H₄³⁺ as a flat trigonal pyramid: a lower bound from the local energy of a combination of Slater functions

An electron moves around these fixed nuclei, with positions (x, y, z) in bohr:
  1: charge 1 at (0, 0, 0.84)
  2: charge 1 at (2.58, 0, −0.28)
  3: charge 1 at (−1.29, 2.23, −0.28)
  4: charge 1 at (−1.29, −2.23, −0.28)
E is the ground-state energy. In atomic units, without the constant repulsion between the nuclei, H = −∇²/2 + V, where V is the sum over the nuclei of −(charge)/(distance from the nucleus). Write Δ for ∇².
A variational calculation with many Gaussians gives E ≈ −1.6115 (computed). The task is to prove a lower bound without a basis set.

Terms that are alike share a coefficient, and are written as sums:
  Σ is over all the nuclei
  Σ_A is over nucleus 1
  Σ_B is over nuclei 2, 3 and 4
  Σ_K is over the pairs (1, 2), (1, 3) and (1, 4), 2.8 apart
Inside a sum, a is the electron's distance from the first nucleus and b from the second. So |∇a| = 1 and Δa = 2/a, and c = ∇a·∇b is the cosine of the angle between the directions to the two nuclei. Also r² = x² + y² + z².

For a positive function P, which may have cusps but no kink across a surface, the local energy of φ = P is
  W = Hφ/φ = V − ΔP/(2P).
For any state ψ, integration by parts gives ⟨ψ|H − W|ψ⟩ = ∫|∇ψ − ψ∇φ/φ|²/2 ≥ 0, so E ≥ inf W (Barta's inequality). If P is a linear combination of fixed functions, W ≥ a given bound is one linear constraint on the coefficients for each point, so the best bound comes from linear programs, and needs no integrals. Only a few constraints are active. Adding a multiple of f to P changes W at the rate ((V − W)f − Δf/2)/P. The sum of these rates, weighted by the active constraints' Lagrange multipliers, is the rate at which the best bound starts to change, so it gives the coefficient's sign. The exception is an f that outgrows P far away, as a negative coefficient would then make P negative. Limits are for ε → 0⁺. Where W diverges, the constraint is that its leading coefficient is not negative, and the rates are those of that coefficient. The rates use the printed coefficients. Multipliers and optimized values are only computed. The multipliers add up to 1, apart from those where W diverges, and negligible ones are left out. “Proved” means that P > 0 and W ≥ the bound were verified for all configurations by interval arithmetic on boxes, with 1/r as a coordinate far away, and with each pole bounded through its coefficient. Proved bounds are rounded down, and the gaps and their percentages come from the bounds and E as printed.

Far away, W tends to −k²/2 if P falls off as exp(−kr), so the bound can only approach E if k ≤ √(−2E) ≈ 1.80. Start with equal orbitals on all the nuclei, P = Σ(exp(−1.5a)). At a nucleus, W has a pole with coefficient 1.5/P minus the charge. For one nucleus of each kind:
  nucleus 1: P ≈ 1.044, coefficient 0.437
  nucleus 2: P ≈ 1.017, coefficient 0.475
No pole is negative, and E ≥ −2.12 is proved, which leaves a gap of 0.51 to the computed E. W is lowest at (−0.5, 0.8, −0.2), 1.4 from nucleus 1, which is constraint (1).

Each new term comes from a scan of simple ones, with exponents and constants sized from the variational calculation. Every candidate in turn is added, with all the coefficients roughly optimized, and is set aside if that fails or makes them very large. One of the rest is picked by how close its bound comes to the computed E, with a penalty for a long formula. The other candidates shown are sampled afterwards, favouring those that gain, but leaving out any that beat it or nearly tie. Pairs of the candidates shown are tried too, though some may be skipped. A pair is kept only if it looks clearly better than those tried that include the term picked and have no tiny coefficient. The search also tries dropping a term that it added earlier. These tries are reported only when they are adopted.

Round 1. About 60 candidates are tried for a term βf, including these:
  f = Σ_K((b² − a²) exp(−2b)), Δf = Σ_K((4a²/b − 12b − 4a² + 8ac + 4b²) exp(−2b)).
  f = Σ_B(a exp(−4a)), Δf = Σ_B((2/a − 16 + 16a) exp(−4a)).
  f = Σ_A(exp(−1.5a)/(1 + a)), Δf = Σ_A((−3/(a(1 + a)) + 2.25/(1 + a) − 2/(a(1 + a)²) + 3/(1 + a)² + 2/(1 + a)³) exp(−1.5a)).
  f = exp(−1.5√(5 + r²)), Δf = (2.25r²/(5 + r²) + 1.5r²/((5 + r²)√(5 + r²)) − 4.5/√(5 + r²)) exp(−1.5√(5 + r²)).
  f = Σ_A(a² exp(−2a)), Δf = Σ_A((6 − 12a + 4a²) exp(−2a)).
  f = Σ_K(exp(−0.75a − 0.75b)), Δf = Σ_K((−1.5/a − 1.5/b + 1.125 + 1.125c) exp(−0.75a − 0.75b)).
  f = Σ_K(b² exp(−1.5a)), Δf = Σ_K((6 − 3b²/a + 2.25b² − 6bc) exp(−1.5a)). It outgrows P far away, so β ≥ 0.
With all the coefficients optimized again:
  f | rate at (1) | best β | bound
  Σ_K((b² − a²) exp(−2b)) | 1.7 | 0.057 | −2.07
  Σ_B(a exp(−4a)) | −0.035 | −1.9 | −2.09
  Σ_A(exp(−1.5a)/(1 + a)) | −0.089 | −0.30 | −2.09
  exp(−1.5√(5 + r²)) | 0.099 | 12 | −1.85
  Σ_A(a² exp(−2a)) | 0.48 | 0.70 | −1.91
  Σ_K(exp(−0.75a − 0.75b)) | 0.48 | 3.9 | −1.78
  Σ_K(b² exp(−1.5a)) | −0.80 | no gain (meaning under about 1% of what is left to gain)
Keep Σ_K(exp(−0.75a − 0.75b)), so that P = Σ(exp(−1.5a)) + β Σ_K(exp(−0.75a − 0.75b)).
With β = 3.9, E ≥ −1.785 is proved, which leaves a gap of 0.17.
At the optimum, the active constraints are:
  (1) (0, 0, −1.1), 1.9 from nucleus 1: multiplier 0.69
  (2) (0, 0, 1.4), 0.56 from nucleus 1: multiplier 0.31

Round 2. About 60 candidates are tried for a term γf, including these:
  f = Σ_K(exp(−1.5b)/(1 + a)), Δf = Σ_K((−3/(b(1 + a)) + 2.25/(1 + a) − 2/(a(1 + a)²) + 3c/(1 + a)² + 2/(1 + a)³) exp(−1.5b)).
  f = Σ_K((a − b) exp(−1.5a)), Δf = Σ_K((2/a − 2/b − 6 + 3b/a + 2.25a − 2.25b + 3c) exp(−1.5a)).
  f = Σ_K(exp(−0.75a − 1.5b)), Δf = Σ_K((−1.5/a − 3/b + 2.8125 + 2.25c) exp(−0.75a − 1.5b)).
  f = exp(−1.5√(5 + r²)).
With all the coefficients optimized again:
  f | rates at (1), (2) | weighted sum | best γ | bound
  Σ_K(exp(−1.5b)/(1 + a)) | −0.019, −0.022 | −0.020 | −2.4 | −1.732
  Σ_K((a − b) exp(−1.5a)) | 0.37, −2.4 | −0.49 | −0.21 | −1.757
  Σ_K(exp(−0.75a − 1.5b)) | −0.017, −0.019 | −0.018 | −2.9 | −1.730
  exp(−1.5√(5 + r²)) | 0.040, −0.0081 | 0.025 | 4.4 | −1.716
Keep exp(−1.5√(5 + r²)), so that P = Σ(exp(−1.5a)) + β Σ_K(exp(−0.75a − 0.75b)) + γ exp(−1.5√(5 + r²)).
With γ = 4 and β = 1.7, E ≥ −1.717 is proved, which leaves a gap of 0.11.
At the optimum, the active constraint is:
  (1) (−0.82, 0, 1.12), 0.87 from nucleus 1: multiplier 1

Round 3. About 60 candidates are tried for a term δf, including these:
  f = Σ_A(exp(−1.5a)), Δf = Σ_A((2.25 − 3/a) exp(−1.5a)).
  f = Σ_K((b² − a²) exp(−2b)).
  f = r² exp(−1.5√(5 + r²)), Δf = (6 + 2.25r⁴/(5 + r²) + 1.5r⁴/((5 + r²)√(5 + r²)) − 10.5r²/√(5 + r²)) exp(−1.5√(5 + r²)). It outgrows P far away, so δ ≥ 0.
  f = Σ_K(exp(−0.3a − 1.2b)), Δf = Σ_K((−0.6/a − 2.4/b + 0.09(17 + 8c)) exp(−0.3a − 1.2b)).
  f = Σ_A(a exp(−1.5a)), Δf = Σ_A((2/a − 6 + 2.25a) exp(−1.5a)). It outgrows P far away, so δ ≥ 0.
  f = Σ_A(a exp(−2a)), Δf = Σ_A((2/a − 8 + 4a) exp(−2a)).
With all the coefficients optimized again:
  f | rate at (1) | best δ | bound
  Σ_A(exp(−1.5a)) | 0.059 | 2.0 | −1.675
  Σ_K((b² − a²) exp(−2b)) | −0.016 | no gain
  r² exp(−1.5√(5 + r²)) | −0.022 | no gain
  Σ_K(exp(−0.3a − 1.2b)) | −0.051 | −0.37 | −1.700
  Σ_A(a exp(−1.5a)) | 0.19 | 0.12 | −1.713
  Σ_A(a exp(−2a)) | 0.18 | 0.15 | −1.703
Keep Σ_A(exp(−1.5a)), so that P = Σ(exp(−1.5a)) + β Σ_K(exp(−0.75a − 0.75b)) + γ exp(−1.5√(5 + r²)) + δ Σ_A(exp(−1.5a)).
With δ = 2, γ = 10 and β = 4.1, E ≥ −1.677 is proved, which leaves a gap of 0.066.
At the optimum, the active constraints are:
  (1) (−0.8, 0, 1.5), 1.0 from nucleus 1: multiplier 0.59
  (2) (−1.2, 1.4, −1), 1.1 from nucleus 3: multiplier 0.41

Round 4. So far k = 1.5. Try other values in P = Σ(exp(−ka)) + β Σ_K(exp(−0.5ka − 0.5kb)) + γ exp(−k√(5 + r²)) + δ Σ_A(exp(−ka)), optimizing the coefficients for each:
  k = 1.2: −1.7546
  k = 1.4: −1.6749
  k = 1.5: −1.6754
  k = 1.6: −1.7187
  k = 1.7: −1.7846
Keep k = 1.4, so that P = Σ(exp(−1.4a)) + β Σ_K(exp(−0.7a − 0.7b)) + γ exp(−1.4√(5 + r²)) + δ Σ_A(exp(−1.4a)).
With δ = 2.5, γ = 7 and β = 4, E ≥ −1.676 is proved, which leaves a gap of 0.065.
At the optimum, the active constraints are:
  (1) (0, 0, 0.1), 0.74 from nucleus 1: multiplier 0.77
  (2) (−1, 1.7, −0.6), 0.68 from nucleus 3: multiplier 0.23

Round 5. About 55 candidates are tried for a term ηf, including these:
  f = Σ_B(a² exp(−1.4a)), Δf = Σ_B((6 − 8.4a + 1.96a²) exp(−1.4a)). It outgrows P far away, so η ≥ 0.
  f = Σ_B(a³ exp(−1.4a)), Δf = Σ_B((12a − 11.2a² + 1.96a³) exp(−1.4a)). It outgrows P far away, so η ≥ 0.
  f = exp(−1.4√(2 + r²)), Δf = (1.96r²/(2 + r²) + 1.4r²/((2 + r²)√(2 + r²)) − 4.2/√(2 + r²)) exp(−1.4√(2 + r²)).
  f = z² exp(−2√(2 + r²)), Δf = (2 + 4r²z²/(2 + r²) + 2r²z²/((2 + r²)√(2 + r²)) − 14z²/√(2 + r²)) exp(−2√(2 + r²)).
  f = Σ_K((a − b)² exp(−0.7a − 0.7b)), Δf = Σ_K((4(a − b)/a − 1.4(a − b)²/a − 4(a − b)/b − 1.4(a − b)²/b + 4(1 − c) + 0.98(1 + c)(a − b)²) exp(−0.7a − 0.7b)).
  f = Σ_K(a exp(−1.4b)), Δf = Σ_K((2/a − 2.8a/b + 1.96a − 2.8c) exp(−1.4b)). It outgrows P far away, so η ≥ 0.
  f = Σ_K(exp(−0.28a − 1.12b)), Δf = Σ_K((−0.56/a − 2.24/b + 0.0784(17 + 8c)) exp(−0.28a − 1.12b)).
With all the coefficients optimized again:
  f | rates at (1), (2) | weighted sum | best η | bound
  Σ_B(a² exp(−1.4a)) | −0.12, −0.39 | −0.18 | no gain
  Σ_B(a³ exp(−1.4a)) | −0.27, −0.95 | −0.43 | no gain
  exp(−1.4√(2 + r²)) | 0.032, −0.019 | 0.020 | 1.1 | −1.657
  z² exp(−2√(2 + r²)) | −0.020, −0.0049 | −0.017 | −0.79 | −1.662
  Σ_K((a − b)² exp(−0.7a − 0.7b)) | 0.13, 0.13 | 0.13 | 0.32 | −1.652
  Σ_K(a exp(−1.4b)) | −0.070, −0.060 | −0.068 | no gain
  Σ_K(exp(−0.28a − 1.12b)) | −0.0304, 0.0948 | −0.0016 | −0.75 | −1.674
Keep Σ_K((a − b)² exp(−0.7a − 0.7b)), so that P = Σ(exp(−1.4a)) + β Σ_K(exp(−0.7a − 0.7b)) + γ exp(−1.4√(5 + r²)) + δ Σ_A(exp(−1.4a)) + η Σ_K((a − b)² exp(−0.7a − 0.7b)).
With η = 0.3, δ = 2.1, γ = 11 and β = 6.7, E ≥ −1.654 is proved, which leaves a gap of 0.043.
The search went further, but those steps are left out, as each gained little or was not proved.

In all, P = Σ(exp(−1.4a)) + 6.7 Σ_K(exp(−0.7a − 0.7b)) + 11 exp(−1.4√(5 + r²)) + 2.1 Σ_A(exp(−1.4a)) + 0.3 Σ_K((a − b)² exp(−0.7a − 0.7b))
gives E ≥ −1.654. The gap is 2.6% of the binding energy, −E.